Does a stack of three dielectric layers reflect at every angle up to 90°?

An infinite stack of period 1 has thicknesses d = 0.7, 0.2 and 0.1 and permittivities ε = 8, 20 and 2. Let ν be the period over the vacuum wavelength, and λ = (2πν)². Light that has angle θ in vacuum obeys −(p u′)′ = λ w u, with p = 1 and w = ε − sin²θ for TE waves, or p = 1/ε and w = 1 − sin²θ/ε for TM waves. The first gap runs from ν₁ to ν₂. Is any frequency in it for both polarizations and all θ ≤ 90°?

Bounds are rounded outwards (lower ones down, upper ones up). Percentages come from the printed numbers.

As θ grows w falls, so by min–max every edge rises, and only ν₂ at 0° and ν₁ at 90° matter. At 0° the two polarizations have the same bands, so start there with TE. The edges are the two lowest antiperiodic eigenvalues λⱼ = 1/xⱼ, and by Hadamard's theorem the period's transfer matrix has (2 + tr T)/4 = Π(1 − λxⱼ). A layer with r = d/p, m = wd and φ² = λrm multiplies (u, pu′) by [[cos φ, r sin φ/φ], [−λm sin φ/φ, cos φ]]. The running product T is a power series with exact rational coefficients, shown here cut short and rounded:

through layer | r | m | T₁₁ | T₁₂ | T₂₁ | T₂₂
1 | 0.7 | 5.6 | 1 − 1.96λ + 0.64027λ² | 0.7 − 0.45733λ | −5.6λ + 3.6587λ² | 1 − 1.96λ + 0.64027λ²
2 | 0.2 | 4 | 1 − 3.48λ + 2.332λ² | 0.9 − 1.156λ | −9.6λ + 14.272λ² | 1 − 5.16λ + 3.6536λ²
3 | 0.1 | 0.2 | 1 − 4.45λ + 3.7972λ² | 1 − 1.6813λ | −9.8λ + 15.065λ² | 1 − 5.35λ + 3.9370λ²

The full, unrounded product has
(2 + tr T)/4 ≈ 1 − 2.45 λ + 1.933558 λ² − 0.6014158 λ³ + 0.09956772 λ⁴ − 0.01021610 λ⁵ + …

The xⱼ are the Green's operator's eigenvalues, all positive, and Newton's identities give its traces sₙ = Σ xⱼⁿ:
s₁ = Σr Σm/4 = 1×9.8/4 = 2.45
s₂ ≈ 2.45 s₁ − 1.933558 × 2 ≈ 2.135384
s₃ ≈ 2.45 s₂ − 1.933558 s₁ + 0.6014158 × 3 ≈ 2.298721
s₄ ≈ 2.45 s₃ − 1.933558 s₂ + 0.6014158 s₁ − 0.09956772 × 4 ≈ 2.578175
s₅ ≈ 2.45 s₄ − 1.933558 s₃ + 0.6014158 s₂ − 0.09956772 s₁ + 0.01021610 × 5 ≈ 2.963212

Since x₁ ≤ s₁, ν₁ ≥ 0.101 (Lyapunov, Krein). The ratio sₙ/sₙ₋₁ bounds x₁ from below, being a weighted mean of the xⱼ. Likewise the roots of (s₃ − xs₂)(s₅ − xs₄) = (s₄ − xs₃)² are Ritz values, and bound x₁ and x₂ from below. From these s₂ to s₅, x² − 1.81263x + 0.743921 ≈ 0, so x₁ ≥ 1.1846 and x₂ ≥ 0.627. Each leaves less of s₅ for the other: x₁⁵ + x₂⁵ ≤ s₅, with x₂ ≤ x₁, gives x₁ ≤ 1.2345 and x₂ ≤ 0.912. The exact traces confirm all four. Without rounding, in terms of ν = 1/(2π√x), and ending at other traces, against a true gap of about 0.033986 (uncertified, from the roots of 2 + tr T):

last trace | ν₁ | ν₂ | share of the gap proved
1 | ≥ 0.101 | ≥ 0.143 | none
2 | [0.131, 0.171] | ≥ 0.156 | none
3 | [0.138, 0.154] | ≥ 0.157 | 8.83%
4 | [0.1413, 0.1497] | [0.160, 0.373] | 30.3%
5 | [0.1432, 0.1463] | [0.166, 0.201] | 58.0%
6 | [0.14425, 0.14465] | [0.1752, 0.1812] | 89.9%
7 | [0.144395, 0.144432] | [0.17789, 0.17876] | 98.4%
8 | [0.1444088, 0.1444121] | [0.17832, 0.17845] | 99.8%
9 | [0.1444100, 0.1444104] | [0.178386, 0.178403] | 99.97%

For TM at 90°:

through layer | r | m | T₁₁ | T₁₂ | T₂₁ | T₂₂
1 | 5.6 | 0.6125 | 1 − 1.715λ + 0.49020λ² | 5.6 − 3.2013λ | −0.6125λ + 0.35015λ² | 1 − 1.715λ + 0.49020λ²
2 | 4 | 0.19 | 1 − 4.545λ + 2.8769λ² | 9.6 − 12.696λ | −0.8025λ + 0.93281λ² | 1 − 3.159λ + 1.9090λ²
3 | 0.2 | 0.05 | 1 − 4.7105λ + 3.0864λ² | 9.8 − 13.376λ | −0.8525λ + 1.1642λ² | 1 − 3.644λ + 2.5604λ²

The full, unrounded product has
(2 + tr T)/4 ≈ 1 − 2.088625 λ + 1.411711 λ² − 0.3789325 λ³ + 0.05436734 λ⁴ − 0.004847654 λ⁵ + …

s₁ = Σr Σm/4 = 9.8×0.8525/4 = 2.088625
s₂ ≈ 2.088625 s₁ − 1.411711 × 2 ≈ 1.538932
s₃ ≈ 2.088625 s₂ − 1.411711 s₁ + 0.3789325 × 3 ≈ 1.402514
s₄ ≈ 2.088625 s₃ − 1.411711 s₂ + 0.3789325 s₁ − 0.05436734 × 4 ≈ 1.330777
s₅ ≈ 2.088625 s₄ − 1.411711 s₃ + 0.3789325 s₂ − 0.05436734 s₁ + 0.004847654 × 5 ≈ 1.293386

From these s₂ to s₅, x² − 1.53219x + 0.531628 ≈ 0, so x₁ ≥ 1.0011 and x₂ ≥ 0.530. Then x₁ ≤ 1.0460 and x₂ ≤ 0.780. The exact traces confirm all four. Without rounding, in terms of ν = 1/(2π√x), and ending at other traces, against a true gap of about 0.035995:

last trace | ν₁ | ν₂ | share of the gap proved
1 | ≥ 0.110 | ≥ 0.155 | none
2 | [0.142, 0.186] | ≥ 0.169 | none
3 | [0.150, 0.167] | ≥ 0.171 | 11.1%
4 | [0.1535, 0.1628] | [0.173, 0.410] | 28.3%
5 | [0.1556, 0.1591] | [0.180, 0.219] | 58.1%
6 | [0.15678, 0.15726] | [0.1894, 0.1961] | 89.3%
7 | [0.156959, 0.157003] | [0.19242, 0.19337] | 98.4%
8 | [0.1569752, 0.1569791] | [0.19289, 0.19303] | 99.8%
9 | [0.1569766, 0.1569771] | [0.192961, 0.192979] | 99.97%

So ν₁ at 90° lies in [0.1569766, 0.1569771] for TM, and nine traces likewise put it in [0.15069, 0.15070] for TE, against [0.178386, 0.178403] for ν₂ at 0°. Hence 0.1569771 < ν < 0.178386 is in the gap throughout, which is 63% of the gap proved at 0°.